Bounds without integrals for a well between two plateaus

(a) A particle on the line has H = −d²/dx² + V with V = 60 tanh⁴x − tanh²x + (1/4) tanh x (ħ²/2m = 1). E₀ is its lowest energy. Enclose E₀ between the extremes of local energies.
(b) As in (a), with V = 60 tanh⁴x − tanh²x + (1/2) tanh x.
(c) As in (a), with V = 60 tanh⁴x − tanh²x + 2 tanh x.

Bounds are rounded outwards (lower ones down, upper ones up). Gaps and percentages come from the rounded numbers as printed.

(a) Put t = tanh x ∈ (−1, 1), so that t′ = 1 − t² and V = 60t⁴ − t² + t/4, which tends to 235/4 on the left and 237/4 on the right.

The positive function φ = exp(−∫W dx) has the local energy U = Hφ/φ = V + W′ − W². Barta's inequality gives E₀ ≥ inf U. If φ has finite energy, its energy is an average of U, so E₀ ≤ sup U too.

With W = at, U = 60t⁴ − (a² + a + 1)t² + t/4 + a, and inf U is largest near a = 3.32. For W = 3t,
  W′ = 3 − 3t² and W² = 9t²
  U = 60t⁴ − 13t² + t/4 + 3
  U − 13/6 = 60t⁴ − 13t² + t/4 + 5/6 = (t + 1/3)²[60(t − 1/3)² + 1/3] + (t/36 + 1/18) ≥ 0
so E₀ ≥ 13/6 > 2.16.

With W = bt³ + at, U = −b²t⁶ + (−2ab − 3b + 60)t⁴ + (−a² − a + 3b − 1)t² + t/4 + a, and inf U is largest near a = 3.32 and b = 4.13. For W = 4t³ + 10t/3,
  W′ = −12t⁴ + 26t²/3 + 10/3 and W² = 16t⁶ + 80t⁴/3 + 100t²/9
  U = −16t⁶ + 64t⁴/3 − 31t²/9 + t/4 + 10/3
  U − 37/12 = −16t⁶ + 64t⁴/3 − 31t²/9 + t/4 + 1/4 = (t + 1/3)²[(t − 1/3)²[16(t + 1)(1 − t) + 16/9] + 7373/31968] + (5041/10656)(t + 65/639)² ≥ 0
so E₀ ≥ 37/12 > 3.08.

The same form can make sup U small instead. For W = 24t³/5 + 87t/25,
  W′ = −72t⁴/5 + 273t²/25 + 87/25 and W² = 576t⁶/25 + 4176t⁴/125 + 7569t²/625
  U = −576t⁶/25 + 1524t⁴/125 − 1369t²/625 + t/4 + 87/25
  349/100 − U = (t − 1/2)²[(576/25)(t² + t/2 − 1/40)² + (12/25)(t − 1/10)² + 543/85000] + (18769/85000)(t − 35/274)² ≥ 0
so E₀ ≤ 349/100 = 3.49. Here W runs from −207/25 to 207/25, so φ decays at both ends.

So 3.08 ≤ E₀ ≤ 3.49, a gap of 12% of the zero-point energy (3.40). Numerically (uncertified) E₀ ≈ 3.372. On the same scale the lower bounds 2.16 and 3.08 miss it by 36% and 8.6%, and the upper by 3.5%.

(b) Put t = tanh x ∈ (−1, 1), so that t′ = 1 − t² and V = 60t⁴ − t² + t/2, which tends to 117/2 on the left and 119/2 on the right.

With W = bt³ + at, U = −b²t⁶ + (−2ab − 3b + 60)t⁴ + (−a² − a + 3b − 1)t² + t/2 + a, and inf U is largest near a = 3.29 and b = 4.16. For W = 4t³ + 10t/3,
  W′ = −12t⁴ + 26t²/3 + 10/3 and W² = 16t⁶ + 80t⁴/3 + 100t²/9
  U = −16t⁶ + 64t⁴/3 − 31t²/9 + t/2 + 10/3
  U − 3 = −16t⁶ + 64t⁴/3 − 31t²/9 + t/2 + 1/3 = (t + 1/3)²[(t − 1/3)²[16(t + 1)(1 − t) + 16/9] + 19/27] + (5t/162 + 26/729) ≥ 0
so E₀ ≥ 3.

The same form can make sup U small instead. For W = 29t³/6 + 7t/2,
  W′ = −29t⁴/2 + 11t² + 7/2 and W² = 841t⁶/36 + 203t⁴/6 + 49t²/4
  U = −841t⁶/36 + 35t⁴/3 − 9t²/4 + t/2 + 7/2
  43/12 − U = 841t⁶/36 − 35t⁴/3 + 9t²/4 − t/2 + 1/12 = (3/4)(t − 1/3)² + t²(t + 1/2)²[(841/36)(t − 1/2)² + 1/72] + t²(7/192 − t/72) ≥ 0
so E₀ ≤ 43/12 < 3.59. Here W runs from −25/3 to 25/3, so φ decays at both ends.

So 3.00 ≤ E₀ ≤ 3.59, a gap of 17% of the zero-point energy (3.44). Numerically (uncertified) E₀ ≈ 3.370. On the same scale the lower bound misses it by 11%, and the upper by 6.4%.

(c) Put t = tanh x ∈ (−1, 1), so that t′ = 1 − t² and V = 60t⁴ − t² + 2t, which tends to 57 on the left and 61 on the right.

With W = bt³ + at, U = −b²t⁶ + (−2ab − 3b + 60)t⁴ + (−a² − a + 3b − 1)t² + 2t + a, and inf U is largest near a = 3.05 and b = 4.32. For W = 4t³ + 3t,
  W′ = −12t⁴ + 9t² + 3 and W² = 16t⁶ + 24t⁴ + 9t²
  U = −16t⁶ + 24t⁴ − t² + 2t + 3
  U − 200/81 = −16t⁶ + 24t⁴ − t² + 2t + 43/81 = (t + 1/3)²[(t − 1/3)²[16(t + 1)(1 − t) + 40/9] + 41/27] + (20/9)(t + 2/9)² ≥ 0
so E₀ ≥ 200/81 > 2.46.

The same form can make sup U small instead. For W = 14t³/3 + 11t/3,
  W′ = −14t⁴ + 31t²/3 + 11/3 and W² = 196t⁶/9 + 308t⁴/9 + 121t²/9
  U = −196t⁶/9 + 106t⁴/9 − 37t²/9 + 2t + 11/3
  37/9 − U = 196t⁶/9 − 106t⁴/9 + 37t²/9 − 2t + 4/9 = (t − 1/2)²[(196/9)t²(t + 1/2)² + (1 − t)(8t/9 + 16/9)] + 11t²/36 ≥ 0
so E₀ ≤ 37/9 < 4.12. Here W runs from −25/3 to 25/3, so φ decays at both ends.

So 2.46 ≤ E₀ ≤ 4.12, a gap of 45% of the zero-point energy (3.67). Numerically (uncertified) E₀ ≈ 3.324. On the same scale the lower bound misses it by 24%, and the upper by 22%.